The 5pσ level of BLi⁷⁺ at R = 1.2 bohr

An electron in ℝ³ has H = −½Δ − 5/r_A − 3/r_B in atomic units, with A and B fixed 1.2 apart. In ξ = (r_A+r_B)/1.2 and η = (r_B−r_A)/1.2, 5pσ has axial angular momentum m = 0, 3 nodes in ξ and one node in η. We enclose the 5pσ eigenvalue E.

Bounds are rounded outwards (lower ones down, upper ones up). Gaps and percentages come from the printed numbers, unless stated otherwise.

At R = 0 the level is the 5p state of charge 8, at −32/25. 4sσ and 5pσ never cross, so at large R they end at −25/32 (n = 4 on A) and −1/2 (n = 5 on A), 5pσ with parabolic numbers n₁ = 3, n₂ = 1.

With E = −(25/18)p², 2r_Ar_B(H−E) splits into
X = −∂(ξ²−1)∂ + p²(ξ²−1) − 9.6ξ on ξ > 1 and Y = −∂(1−η²)∂ + p²(1−η²) − 2.4η on |η| < 1.
Let α be X's fourth eigenvalue, and β Y's second. Both grow with p, and they cancel at the p of 5pσ. So any p and λ with α ≥ λ ≥ −β prove E ≥ −(25/18)p², and the reverse inequalities prove the reverse.

For a lower bound take p = 1 and λ = −2, and put ν = 9.6/2p = 24/5 and x = 2(ξ−1). Expand in Laguerre functions, f = e^(−x/2) Σ cₖLₖ(x). X is the diagonal 4(k+1/2) − ν(ν−1) − 9.6, plus D†D with D = x d/dx + x/2 − 19/5. D†D is a sum of squares that link neighbouring k. Dropping the squares that reach k ≥ 6 can only lower X + 2. It leaves a diagonal tail ≥ 0.160 and this form, exact in the proof and rounded here:
−23.84c₀² − 19.84c₁² − 15.84c₂² − 11.84c₃² − 7.84c₄² − 3.84c₅² + (3.8c₀ + c₁)² + (2.8c₁ + 2c₂)² + (1.8c₂ + 3c₃)² + (0.8c₃ + 4c₄)² + (−0.2c₄ + 5c₅)².
Gaussian elimination, here and below on the exact form, gives the pivots −9.40 (c₀), −9.46 (c₁), −5.29 (c₂), 3.32 (c₃), 5.11 (c₄), 21.0 (c₅). Each negative one counts an eigenvalue under λ, and with 3 negative pivots, α ≥ −2.

On series Σ (2l+1)uₗPₗ(η) of Legendre polynomials, Y − 2 has the form Σ [(2l+1)(l²+l−4.4)uₗ² + 2.4(l+1)(uₗ−uₗ₊₁)² + (l+1)(l+2)(uₗ−uₗ₊₂)²/(2l+3)]. Dropping the squares that reach l ≥ 3 leaves a tail ≥ 7.6 and this symmetric 3×3 band matrix:
l | diagonal | to l+1 | to l+2 | pivot
0 | −1.333 | −2.4 | −0.6667 | −1.33
1 | 0 | −4.8 | – | 4.32
2 | 13.47 | – | – | 10.8
With one negative pivot, β ≥ 2 and E ≥ −(25/18)(1)² ≥ −1.39.

For an upper bound keep every square, but set the coefficients with k ≥ 6 or l ≥ 3 to zero, which can only raise α and β. At p = 0.945, λ = −3 and ν = 320/63, X + 3 gives
−25.43c₀² − 21.65c₁² − 17.87c₂² − 14.09c₃² − 10.31c₄² − 6.531c₅² + (4.079c₀ + c₁)² + (3.079c₁ + 2c₂)² + (2.079c₂ + 3c₃)² + (1.079c₃ + 4c₄)² + (0.07937c₄ + 5c₅)² + (−0.9206c₅)²,
with pivots −8.79 (c₀), −9.27 (c₁), −5.46 (c₂), 3.21 (c₃), −0.120 (c₄), 20.6 (c₅), so α < −3. Y − 3 gives Σ [(2l+1)(l²+l−5.4)uₗ² + 2.4(l+1)(uₗ−uₗ₊₁)² + 0.893025(l+1)(l+2)(uₗ−uₗ₊₂)²/(2l+3)]:
l | diagonal | to l+1 | to l+2 | pivot
0 | −2.405 | −2.4 | −0.5954 | −2.40
1 | −1.928 | −4.8 | – | 0.467
2 | 17.13 | – | – | −20.6
With 2 negative pivots, β < 3 and E < −1.24.

Keeping N Laguerre and L Legendre terms, and tuning p, gives these bounds on E. The spreads are the distances between the two bounds on α, and on β, at the true p.
N | L | α spread | β spread | lower | upper | gap/(−E) | time
0 | 0 | – | – | −2.56 | none | – | 6 ms
5 | 3 | 6 | 0.4 | −1.55 | −1.25 | 24% | 7 ms
6 | 3 | 3 | 0.4 | −1.37 | −1.25 | 9.6% | 9 ms
8 | 5 | 5×10⁻⁷ | 0.0009 | −1.252904 | −1.252834 | 0.0056% | 6 ms
8 | 7 | 5×10⁻⁷ | 2×10⁻⁷ | −1.252835794 | −1.252835745 | 3.9×10⁻⁶% | 6 ms
The first row, with no squares, solves 14p + 4.8/p − 23.04/p² = 10. With long cuts but one whole group of squares omitted, the bound is −2.16 without D†D (72% too low), −1.49 without 2.4(1−η) (19% too low) and −1.290 without p²(1−η²) (3.0% too low).

Uncertified, the eigenfunctions of X and Y for 5pσ have ⟨ξ⟩ = 3.324, ⟨ξ²⟩ = 19.43, ⟨η⟩ = −0.262 and ⟨η²⟩ = 0.463. So ⟨1/r_A⟩ = (5/3)(3.324 − 0.262)/(19.43 − 0.463) = 0.269, ⟨1/r_B⟩ = (5/3)(3.324 + 0.262)/(19.43 − 0.463) = 0.315. Their unrounded values give ⟨−½Δ⟩ = 1.04 and, by the virial theorem, dE/dR = 0.18.

Changing the number of ξ nodes from 3, cuts that reach a gap of 0.01% before rounding give:
level | ξ, η nodes | p | N | L | E
2pσ | 0, 1 | 2.5 | 2 | 6 | [−8.7347, −8.7342]
3pσ | 1, 1 | 1.6 | 3 | 6 | [−3.5265, −3.5263]
4pσ | 2, 1 | 1.2 | 4 | 6 | [−1.9597, −1.9595]
5pσ | 3, 1 | 0.95 | 7 | 5 | [−1.2530, −1.2528]
6pσ | 4, 1 | 0.79 | 12 | 5 | [−0.87114, −0.87111]
Written as −64/(2(n−δ)²), their midpoints have the quantum defects δ ≈ 0.086, −0.012, −0.041, −0.054 and −0.061.